Seven quantum particles joined as a network of 10 bonds: bounds from springs

Seven distinguishable particles of mass 1 move in the two-dimensional continuum at zero total momentum. They are bonded along 14, 15, 23, 25, 27, 34, 45, 46, 56, 67, and H = Σpᵢ²/2mᵢ + Σ_bonds v(r), with ħ = 1. Bound the ground-state energy E for v = −1/r and v = r.

Bounds are rounded outwards (lower ones down, upper ones up), and the constants in their formulas in the safe direction. Percentages come from the printed numbers.

If the kinetic energy is at least Σap², with each p conjugate to its bond, then E is at least the sum of the lowest levels e(a) of ap² + v. The naive split divides each particle's 1/2m equally among its bonds. Any springs kr²/2 on the bonds give a split that wastes nothing: if their ground state has ⟨r²⟩ = D on a bond, then a = kD²/2 and p = Σₗ⟨rₗ·r⟩pₗ/⟨r²⟩ (optimized Hall–Post). In the tables D, a and e are rounded down in turn, and sums count each bond of a row. For k = 1 the normal modes' z = ω² solve z⁶ − 20z⁵ + 159z⁴ − 640z³ + 1370z² − 1474z + 623 = 0, and are 1.34, 1.67, 2.82, 3.46, 5.13, 5.59, so Σω = ΣD ≈ 10.62.
bonds | naive a | D | a
14 | 1/4 + 1/8 = 3/8 | 1.069850 | 0.572289
15 | 1/4 + 1/8 = 3/8 | 1.069237 | 0.571633
23 | 1/6 + 1/4 = 5/12 | 1.135582 | 0.644773
25 | 1/6 + 1/8 = 7/24 | 1.034089 | 0.534670
27 | 1/6 + 1/4 = 5/12 | 1.141433 | 0.651434
34 | 1/4 + 1/8 = 3/8 | 1.112749 | 0.619105
45 | 1/8 + 1/8 = 1/4 | 0.914523 | 0.418176
46 | 1/8 + 1/6 = 7/24 | 1.004501 | 0.504511
56 | 1/8 + 1/6 = 7/24 | 0.992186 | 0.492216
67 | 1/6 + 1/4 = 5/12 | 1.141050 | 0.650997

For v = −1/r, scaling gives e(a) = −1/a. The best springs obey k ∝ 1/D^(3/2), solved by iteration (0.06 s) and rounded.
bond | naive e | e at k = 1 | tuned k | D | a | e
14 | −2.667 | −1.748 | 0.71 | 1.2464 | 0.5514 | −1.814
15 | −2.667 | −1.750 | 0.72 | 1.2393 | 0.5529 | −1.809
23 | −2.400 | −1.551 | 0.53 | 1.5131 | 0.6067 | −1.649
25 | −3.429 | −1.871 | 0.7 | 1.2593 | 0.5550 | −1.802
27 | −2.400 | −1.536 | 0.52 | 1.5414 | 0.6177 | −1.619
34 | −2.667 | −1.616 | 0.58 | 1.4303 | 0.5932 | −1.686
45 | −4.000 | −2.392 | 1 | 0.9937 | 0.4937 | −2.026
46 | −3.429 | −1.983 | 0.83 | 1.1246 | 0.5248 | −1.906
56 | −3.429 | −2.032 | 0.85 | 1.1060 | 0.5198 | −1.924
67 | −2.400 | −1.537 | 0.53 | 1.5134 | 0.6069 | −1.648
Summing over bonds gives E ≥ −29.488 (naive), −18.016 (k = 1) and −17.883 (tuned k). Parabolas α + 1.04 kr²/2 that touch v lie above it, so envelope theory gives Σα + Σω ≤ −13.404 + 8.762 × √1.04, and E ≤ −4.468. A Gaussian with variances sD has ⟨H⟩ ≤ 2.1904/s − 11.091/√s, so E ≤ −14.039 at s = 0.156. Write it as exp(−ρ²/4s). Any function of this hyperradius ρ sees at most −0.73014∇² − 35.959/ρ in 12 dimensions, the operator that reproduces those terms, so E ≤ −14.636.
Thus −17.883 ≤ E ≤ −14.636. Relative to the best upper bound, the three splits fall short by 101%, 23% and 22%, and the envelope misses by 69%. Tuning the springs closes 4% of the gap left at k = 1.

For v = r, scaling gives e(a) ≥ 1.73721 a^(1/3). The best springs obey k ∝ 1/√D, solved by iteration (0.06 s) and rounded.
bond | naive e | e at k = 1 | tuned k | D | a | e
14 | 1.252 | 1.44230 | 0.92 | 1.110861 | 0.567645 | 1.43839
15 | 1.252 | 1.44175 | 0.92 | 1.109280 | 0.566030 | 1.43702
23 | 1.297 | 1.50079 | 0.88 | 1.204258 | 0.638104 | 1.49560
25 | 1.152 | 1.40998 | 0.93 | 1.076665 | 0.539031 | 1.41380
27 | 1.297 | 1.50594 | 0.88 | 1.211591 | 0.645899 | 1.50166
34 | 1.252 | 1.48060 | 0.89 | 1.173668 | 0.612985 | 1.47571
45 | 1.094 | 1.29908 | 1 | 0.933905 | 0.436089 | 1.31737
46 | 1.152 | 1.38295 | 0.95 | 1.033630 | 0.507485 | 1.38567
56 | 1.152 | 1.37163 | 0.96 | 1.018683 | 0.498103 | 1.37707
67 | 1.297 | 1.50560 | 0.88 | 1.208527 | 0.642636 | 1.49913
Summing over bonds gives E ≥ 12.197 (naive), 14.34062 (k = 1) and 14.34142 (tuned k). Parabolas α + 1.05 kr²/2 that touch v lie above it, so envelope theory gives Σα + Σω ≤ 5.180 + 10.172 × √1.05, and E ≤ 15.604. A Gaussian with variances sD has ⟨H⟩ ≤ 2.54291/s + 13.1824 √s, so E ≤ 14.395 at s = 0.53. Functions of its hyperradius see at most −0.847637∇² + 3.88545 ρ in 12 dimensions, so E ≤ 14.382.
Thus 14.34142 ≤ E ≤ 14.382. Relative to the best upper bound, the three splits fall short by 15%, 0.29% and 0.28%, and the envelope misses by 8.5%. Tuning the springs closes 2% of the gap left at k = 1.